Contact forces on a line: energy bounds for AAABC with masses 1 : 4 : 4

Particles on a continuous line, at zero total momentum, have H = Σpᵢ²/2mᵢ − Σgᵢⱼ δ(xᵢ − xⱼ), with ħ = 1, masses m_A = 1, m_B = 4 and m_C = 4, and couplings g_AA = 1, g_AB = 3, g_AC = 2 and g_BC = 1. Like particles are bosons. Bound the bottom E of the spectrum of AAABC, and test its stability.

Bounds given as decimals are rounded outwards (lower ones down, upper ones up), and decimal values of ε down. Percentages come from the printed numbers.

Pairs. If the kinetic energy is shared out as Σaᵢⱼpᵢⱼ², with pᵢⱼ conjugate to xᵢ − xⱼ, each attractive pair contributes at least −g²/4a. With μ the reduced mass, the naive a = 1/(8μ) drops the pairs' overall motion, and Hall and Post's a = (mᵢ + mⱼ)/(2μΣm) does not. Their optimized version also mixes spectators' momenta into each pᵢⱼ (particles are numbered alphabetically). Percentages are gaps to the best upper bound, relative to its size.
The attractive pairs AA, AB, AC and BC get a = (1/4, 5/32, 5/32, 1/16) and E ≥ 3 × (−1) + 3 × (−72/5) + 3 × (−32/5) − 4 = −347/5 (128%), or a = (2/11, 25/88, 25/88, 2/11) and E ≥ 3 × (−11/8) + 3 × (−198/25) + 3 × (−88/25) − 11/8 = −1991/50 (31%). With p₁₂ = (p₁ − p₂)/2, p₁₄ = (p₁ − p₄)/2 − (3/10)(p₂ + p₃) − (1/4)p₅, p₁₅ = (p₁ − p₅)/2 − (5/22)(p₂ + p₃) − (2/11)p₄ and p₄₅ = (p₄ − p₅)/2 + (1/12)(p₁ + p₂ + p₃), the shares can be a = (0.16685, 0.37359, 0.25666, 0.10199), rounded down, and E ≥ −36.71 (20%).

Orderings. Cut space into the orderings of the particles, and split each contact's g into shares y and y′ for the two orderings that meet there. In one ordering, give the particles numbers u that step up by y from left to right. Completing the squares |∂ᵢΨ + 2mᵢuᵢΨ|², with Σmu shifted to 0, absorbs those shares and leaves the energy ε = −2[Σmu² − (Σmu)²/Σm], so E ≥ min ε. One choice is y = g/2. Another is Barta's, 2mᵢuᵢ = −∂ᵢ ln ψ for ψ = exp(−Σκᵢⱼ|xᵢ − xⱼ|) with κ = μg, and then ε is ψ's local energy. Mirror images are counted together.
Here κ = 1/2 (AA), 12/5 (AB), 8/5 (AC) and 2 (BC).
ordering | ε for y = g/2 | 2mu from ψ | its ε
AAABC | −265/11 | −5, −4, −3, 26/5, 34/5 | −854/25
AAACB | −169/11 | −5, −4, −3, 14/5, 46/5 | −914/25
AABAC | −609/11 | −5, −4, 2/5, 9/5, 34/5 | −698/25
AABCA | −19 | −5, −4, 2/5, 18/5, 5 | −866/25
AACAB | −499/11 | −5, −4, −2/5, 1/5, 46/5 | −778/25
AACBA | −177/11 | −5, −4, −2/5, 22/5, 5 | −886/25
ABAAC | −587/11 | −5, −22/5, 4/5, 9/5, 34/5 | −566/25
ABACA | −554/11 | −5, −22/5, 4/5, 18/5, 5 | −734/25
ACAAB | −521/11 | −5, −18/5, −4/5, 1/5, 46/5 | −626/25
BAAAC | −553/11 | −46/5, −1/5, 4/5, 9/5, 34/5 | −458/25
Halving is limited by AABAC, where u = (0, 1/2, 2, 7/2, 9/2) and E ≥ −2[219/2 − 30²/11] = −609/11 (82%). Barta's choice is limited by AAACB, and gives E ≥ −914/25 (20%).

Best shares. Maximizing min ε, with y + y′ ≥ g at each contact, is a convex problem, whose solution is rounded here. The last column compares its multipliers with the orderings' probabilities in the best one-term trial state, each rounded so that they add up to 1.
ordering | y | ε | probability
AAABC | 0.5, 0.5, 1.93, 0.32 | −30.69 | 0.088 / 0.081
AAACB | 0.5, 0.5, 1.685, 0.68 | −30.68 | 0.074 / 0.064
AABAC | 0.5, 1.792, 1.07, 0.161 | −30.68 | 0.097 / 0.103
AABCA | 0.5, 1.902, 0.439, 1.839 | −30.69 | 0.178 / 0.167
AACAB | 0.5, 1.642, 0.315, 1.139 | −30.68 | 0.081 / 0.077
AACBA | 0.5, 1.765, 0.561, 1.861 | −30.67 | 0.169 / 0.157
ABAAC | 1.686, 1.208, 0.5, 0.278 | −30.69 | 0.073 / 0.090
ABACA | 1.763, 1.098, 0.235, 1.722 | −30.67 | 0.144 / 0.146
ACAAB | 1.636, 0.358, 0.5, 1.237 | −30.68 | 0.065 / 0.071
BAAAC | 1.314, 0.5, 0.5, 0.364 | −30.68 | 0.031 / 0.044
So E ≥ −30.69, and with six decimals in y, E ≥ −30.68 (0.69%, 0.1 s).

Upper bounds. The state exp(−Σ c × gap between neighbours) is continuous if each rate c depends only on the two groups that the gap separates, and an ordering then has weight Π1/c, as does its mirror image.
Barta's ψ has c = 5 (A|AABC), 46/5 (B|AAAC), 34/5 (C|AAAB), 9 (AA|ABC), 47/5 (AB|AAC), 43/5 (AC|AAB) and 12 (BC|AAA), and the weighted mean of its ε gives E ≤ −30.08. Rates (4.8, 9.8, 7.8, 8.7, 10, 9.4, 12) give −30.38, and a sum of six such terms gives −30.47 (2.5 s).

Result. The same method bounds the fragments, whose energies are the break-up thresholds. For the whole cluster, −30.68 ≤ E ≤ −30.47. The thresholds obey E(AABC) ≥ −18.25, E(AAAB) ≥ −15.48, E(AAB) + E(AC) ≥ −10.28 and E(ABC) + E(AA) ≥ −8.67, and the rest are no lower than the last, so AAABC is stable by at least 12.